Testing ten moments of four fermion modes

The c are fermion operators, and n = c†c. Does any state have these means?
  (a) ⟨n₂⟩ = 0.45, ⟨n₃⟩ = 0.55, ⟨n₄⟩ = 0.3, ⟨n₁n₂⟩ = 0.2, ⟨n₁n₄⟩ = 0.05, ⟨n₂n₄⟩ = 0.2, ⟨c†₂c₄⟩ = −0.05, ⟨n₁c†₂c₄⟩ = −0.1, ⟨n₃c†₁c₂⟩ = 0.15, ⟨n₃c†₁c₄⟩ = 0.15
  (b) ⟨n₂⟩ = 0.4, ⟨n₃⟩ = 0.5, ⟨n₄⟩ = 0.2, ⟨n₁n₂⟩ = 0.4, ⟨n₁n₄⟩ = 0.1, ⟨n₂n₄⟩ = 0, ⟨c†₂c₄⟩ = 0.2, ⟨n₁c†₂c₄⟩ = 0.2, ⟨n₃c†₁c₂⟩ = 0, ⟨n₃c†₁c₄⟩ = 0.2
  (c) ⟨n₂⟩ = 0.56, ⟨n₃⟩ = 0.44, ⟨n₄⟩ = 0.44, ⟨n₁n₂⟩ = 0.16, ⟨n₁n₄⟩ = 0.04, ⟨n₂n₄⟩ = 0.36, ⟨c†₂c₄⟩ = 0.04, ⟨n₁c†₂c₄⟩ = 0.08, ⟨n₃c†₁c₂⟩ = −0.12, ⟨n₃c†₁c₄⟩ = 0.12
  (d) ⟨n₂⟩ = 0.88, ⟨n₃⟩ = 0.62, ⟨n₄⟩ = 0.18, ⟨n₁n₂⟩ = 0.62, ⟨n₁n₄⟩ = 0.08, ⟨n₂n₄⟩ = 0.18, ⟨c†₂c₄⟩ = 0, ⟨n₁c†₂c₄⟩ = −0.46, ⟨n₃c†₁c₂⟩ = −0.24, ⟨n₃c†₁c₄⟩ = 0.32

(a) For A = x₁·n₂c₁ + x₂·n₃c₂ + x₃·c†₄c₂c₁ with real x, every state has ⟨A†A + AA†⟩ = xᵀMx ≥ 0 (the T2 condition). Here Mᵢⱼ is the real part of ⟨Oᵢ†Oⱼ + OⱼOᵢ†⟩, for the operators O in A. The given means are real, so the adjoint of each operator has the same mean:
  M₁₁ = ⟨n₂⟩; M₁₂ = −⟨n₃c†₁c₂⟩; M₁₃ = ⟨c†₂c₄⟩ − ⟨n₁c†₂c₄⟩
  M₂₂ = ⟨n₃⟩; M₂₃ = −⟨n₃c†₁c₄⟩
  M₃₃ = ⟨n₄⟩ + ⟨n₁n₂⟩ − ⟨n₁n₄⟩ − ⟨n₂n₄⟩
With the given numbers, M = [[0.45, −0.15, 0.05], [−0.15, 0.55, −0.15], [0.05, −0.15, 0.25]]. No principal 2 × 2 minor is negative. Completing squares,
  20xᵀMx = (1/5)(x₁ − 3x₂ + 5x₃)² + (4/55)(11x₁ − 3x₂)² + (94/11)x₂².

No square has a negative coefficient, which proves nothing by itself. But the means are those of 2|1100⟩ + 3|1010⟩ − |1001⟩ + |0110⟩ − 2|0101⟩ − |0011⟩ (created in the order of the modes), of squared norm 20.

(b) With the given numbers, M = [[0.4, 0, 0], [0, 0.5, −0.2], [0, −0.2, 0.5]]. Completing squares,
  10xᵀMx = 4x₁² + (1/5)(5x₂ − 2x₃)² + (21/5)x₃².

The means pass, and are those of 2|1100⟩ + 2|1010⟩ + |1001⟩ − |0011⟩, of squared norm 10.

(c) With the given numbers, M = [[0.56, 0.12, −0.04], [0.12, 0.44, −0.12], [−0.04, −0.12, 0.2]]. Completing squares,
  25xᵀMx = (1/5)(−x₁ − 3x₂ + 5x₃)² + (3/115)(23x₁ + 4x₂)² + (202/23)x₂².

The means pass, and are those of −2|1100⟩ + 3|1010⟩ − |1001⟩ − |0110⟩ + 3|0101⟩ − |0011⟩, of squared norm 25.

(d) With the given numbers, M = [[0.88, 0.24, 0.46], [0.24, 0.62, −0.32], [0.46, −0.32, 0.54]]. Completing squares,
  50xᵀMx = (1/27)(23x₁ − 16x₂ + 27x₃)² + (1/15687)(692x₁ + 581x₂)² − (3555/581)x₁².

The squared forms are independent, so a negative coefficient makes xᵀMx negative for some x, and no state has these means. For example, A = 2n₂c₁ − 2n₃c₂ − 3c†₄c₂c₁ demands 4⟨n₂⟩ + 4⟨n₃⟩ + 9⟨n₄⟩ − 12⟨c†₂c₄⟩ + 9⟨n₁n₂⟩ − 9⟨n₁n₄⟩ − 9⟨n₂n₄⟩ + 12⟨n₁c†₂c₄⟩ + 8⟨n₃c†₁c₂⟩ − 12⟨n₃c†₁c₄⟩ ≥ 0, but 4·0.88 + 4·0.62 + 9·0.18 + 9·0.62 − 9·0.08 − 9·0.18 + 12·(−0.46) + 8·(−0.24) − 12·0.32 = −0.42.